Temple's inequality for a quartic-plus-sextic potential in two dimensions

(a) A particle in two dimensions has H = −∇² + V with V = r⁶/2 + 2r⁴ (ħ²/2m = 1). E₀ is its lowest energy with angular momentum ℓ = 3. Enclose E₀ from the mean and variance of H in simple states, with a proved bound on the next level.
(b) As in (a), with V = 2r⁶ + 2r⁴.
(c) As in (a), with V = 4r⁶ + 2r⁴.

Bounds are rounded outwards (lower ones down, upper ones up), and energy variances are rounded up. Gaps and percentages come from the rounded numbers as printed.

(a) Writing ψ = r³e^(3iθ)f(r) makes f a radial function in 8 dimensions, with ∇²f = f″ + 7f′/r and weight r⁷.

Let E₁ be the next level in this sector. The harmonic potential V₀ = 9r² has levels eₙ = 3(4n + 8). Since
  V − V₀ + 63/8 = r⁶/2 + 2r⁴ − 9r² + 63/8 = (r² − 3/2)²(r²/2 + 7/2) + 3r²/8 ≥ 0
min–max gives E₁ ≥ 36 − 63/8 = 225/8.

If E₁ ≥ ρ, then (H − E₀)(H − ρ) ≥ 0, so a state of mean energy η < ρ and variance σ² gives Temple's bounds η − σ²/(ρ − η) ≤ E₀ ≤ η. Take ρ = 225/8.

For f = (1 + r²)φ with φ = e^(−2r²), (H − 18)f = (r⁸/2 + 5r⁶/2 − 14r⁴ + 14r² − 2)φ. Averaging over the normalized φ², ⟨rⁿ⁺²⟩/⟨rⁿ⟩ = (n + 8)/8, so ⟨r²⟩ = 1, ⟨r⁴⟩ = 5/4, ⟨r⁶⟩ = 15/8, ⟨r⁸⟩ = 105/32, ⟨r¹⁰⟩ = 105/16, ⟨r¹²⟩ = 945/64, ⟨r¹⁴⟩ = 4725/128 and ⟨r¹⁶⟩ = 51975/512. Then
  ‖f‖² = ⟨r⁴ + 2r² + 1⟩ = 5/4 + 2 + 1 = 17/4
  (f, (H − 18)f) = ⟨r¹⁰/2 + 3r⁸ − 23r⁶/2 + 12r² − 2⟩ = 105/32 + 315/32 − 345/16 + 12 − 2 = 25/16
  ‖(H − 18)f‖² = ⟨r¹⁶/4 + 5r¹⁴/2 − 31r¹²/4 − 56r¹⁰ + 264r⁸ − 402r⁶ + 252r⁴ − 56r² + 4⟩ = 51975/2048 + 23625/256 − 29295/256 − 735/2 + 3465/4 − 3015/4 + 315 − 56 + 4 = 22999/2048
so η = 18 + (25/16)/(17/4) = 1249/68 and σ² = (22999/2048)/(17/4) − (25/68)² < 2.51. Thus E₀ ≥ 1249/68 − 2.51/(225/8 − 1249/68) > 18.110.

So 18.110 ≤ E₀ ≤ 18.368, a gap of 1.4% of the height above the bottom of the well. Numerically (uncertified) E₀ ≈ 18.3134. On the same scale the lower bound misses it by 1.1%, and the upper by 0.30%. By Eckart's inequality this state has a squared overlap of at least (ρ − η)/(ρ − E₀) ≥ (1327/136)/(225/8 − 18.11) ≥ 0.974 with the true one.

(b) The harmonic potential V₀ = 16r² has levels eₙ = 4(4n + 8). Since
  V − V₀ + 79/6 = 2r⁶ + 2r⁴ − 16r² + 79/6 = (r² − 4/3)²(2r² + 22/3) + 7/54 ≥ 0
min–max gives E₁ ≥ 48 − 79/6 = 209/6.

Take ρ = 209/6.

For f = φ = e^(−2r²), (H − 32)f = (2r⁶ + 2r⁴ − 16r²)φ. Averaging over the normalized φ², ⟨rⁿ⁺²⟩/⟨rⁿ⟩ = (n + 8)/8, so ⟨r²⟩ = 1, ⟨r⁴⟩ = 5/4, ⟨r⁶⟩ = 15/8, ⟨r⁸⟩ = 105/32, ⟨r¹⁰⟩ = 105/16 and ⟨r¹²⟩ = 945/64. Then
  (f, (H − 32)f) = ⟨2r⁶ + 2r⁴ − 16r²⟩ = 15/4 + 5/2 − 16 = −39/4
  ‖(H − 32)f‖² = ⟨4r¹² + 8r¹⁰ − 60r⁸ − 64r⁶ + 256r⁴⟩ = 945/16 + 105/2 − 1575/8 − 120 + 320 = 1835/16
so η = 32 − 39/4 = 89/4 and σ² = 1835/16 − (39/4)² = 157/8. Thus E₀ ≥ 89/4 − (157/8)/(209/6 − 89/4) = 12497/604 > 20.69.

So 20.69 ≤ E₀ ≤ 22.25, a gap of 7.1% of the height above the bottom of the well. Numerically (uncertified) E₀ ≈ 21.878. On the same scale the lower bound misses it by 5.4%, and the upper by 1.7%. By Eckart's inequality this state has a squared overlap of at least (ρ − η)/(ρ − E₀) ≥ (151/12)/(209/6 − 20.69) ≥ 0.88 with the true one.

(c) The harmonic potential V₀ = 25r² has levels eₙ = 5(4n + 8). Since
  V − V₀ + 163/8 = 4r⁶ + 2r⁴ − 25r² + 163/8 = 4r²(r² − 5/4)² + 12(r² − 125/96)² + 23/768 ≥ 0
min–max gives E₁ ≥ 60 − 163/8 = 317/8.

Take ρ = 317/8.

For f = φ = e^(−5r²/2), (H − 40)f = (4r⁶ + 2r⁴ − 25r²)φ. Averaging over the normalized φ², ⟨rⁿ⁺²⟩/⟨rⁿ⟩ = (n + 8)/10, so ⟨r²⟩ = 4/5, ⟨r⁴⟩ = 4/5, ⟨r⁶⟩ = 24/25, ⟨r⁸⟩ = 168/125, ⟨r¹⁰⟩ = 1344/625 and ⟨r¹²⟩ = 12096/3125. Then
  (f, (H − 40)f) = ⟨4r⁶ + 2r⁴ − 25r²⟩ = 96/25 + 8/5 − 20 = −364/25
  ‖(H − 40)f‖² = ⟨16r¹² + 16r¹⁰ − 196r⁸ − 100r⁶ + 625r⁴⟩ = 193536/3125 + 21504/625 − 32928/125 − 96 + 500 = 740356/3125
so η = 40 − 364/25 = 636/25 and σ² = 740356/3125 − (364/25)² < 25. Thus E₀ ≥ 636/25 − 25/(317/8 − 636/25) > 23.67.

For f = (1 + 2r²)φ with φ = e^(−3r²), (H − 25)f = (8r⁸ + 8r⁶ − 70r⁴ + 58r² − 9)φ. Averaging over the normalized φ², ⟨rⁿ⁺²⟩/⟨rⁿ⟩ = (n + 8)/12, so ⟨r²⟩ = 2/3, ⟨r⁴⟩ = 5/9, ⟨r⁶⟩ = 5/9, ⟨r⁸⟩ = 35/54, ⟨r¹⁰⟩ = 70/81, ⟨r¹²⟩ = 35/27, ⟨r¹⁴⟩ = 175/81 and ⟨r¹⁶⟩ = 1925/486. Then
  ‖f‖² = ⟨4r⁴ + 4r² + 1⟩ = 20/9 + 8/3 + 1 = 53/9
  (f, (H − 25)f) = ⟨16r¹⁰ + 24r⁸ − 132r⁶ + 46r⁴ + 40r² − 9⟩ = 1120/81 + 140/9 − 220/3 + 230/9 + 80/3 − 9 = −59/81
  ‖(H − 25)f‖² = ⟨64r¹⁶ + 128r¹⁴ − 1056r¹² − 192r¹⁰ + 5684r⁸ − 8264r⁶ + 4624r⁴ − 1044r² + 81⟩ = 61600/243 + 22400/81 − 12320/9 − 4480/27 + 99470/27 − 41320/9 + 23120/9 − 696 + 81 = 10225/243
so η = 25 + (−59/81)/(53/9) = 11866/477 and σ² = (10225/243)/(53/9) − (59/477)² < 7.14. Thus E₀ ≥ 11866/477 − 7.14/(317/8 − 11866/477) > 24.39.

So 24.39 ≤ E₀ ≤ 24.88, a gap of 2.0% of the height above the bottom of the well. Numerically (uncertified) E₀ ≈ 24.751. On the same scale the lower bounds 23.67 and 24.39 miss it by 4.4% and 1.5%, and the upper bounds 25.44 and 24.88 by 2.8% and 0.52%. By Eckart's inequality the last state has a squared overlap of at least (ρ − η)/(ρ − E₀) ≥ (56281/3816)/(317/8 − 24.39) ≥ 0.968 with the true one.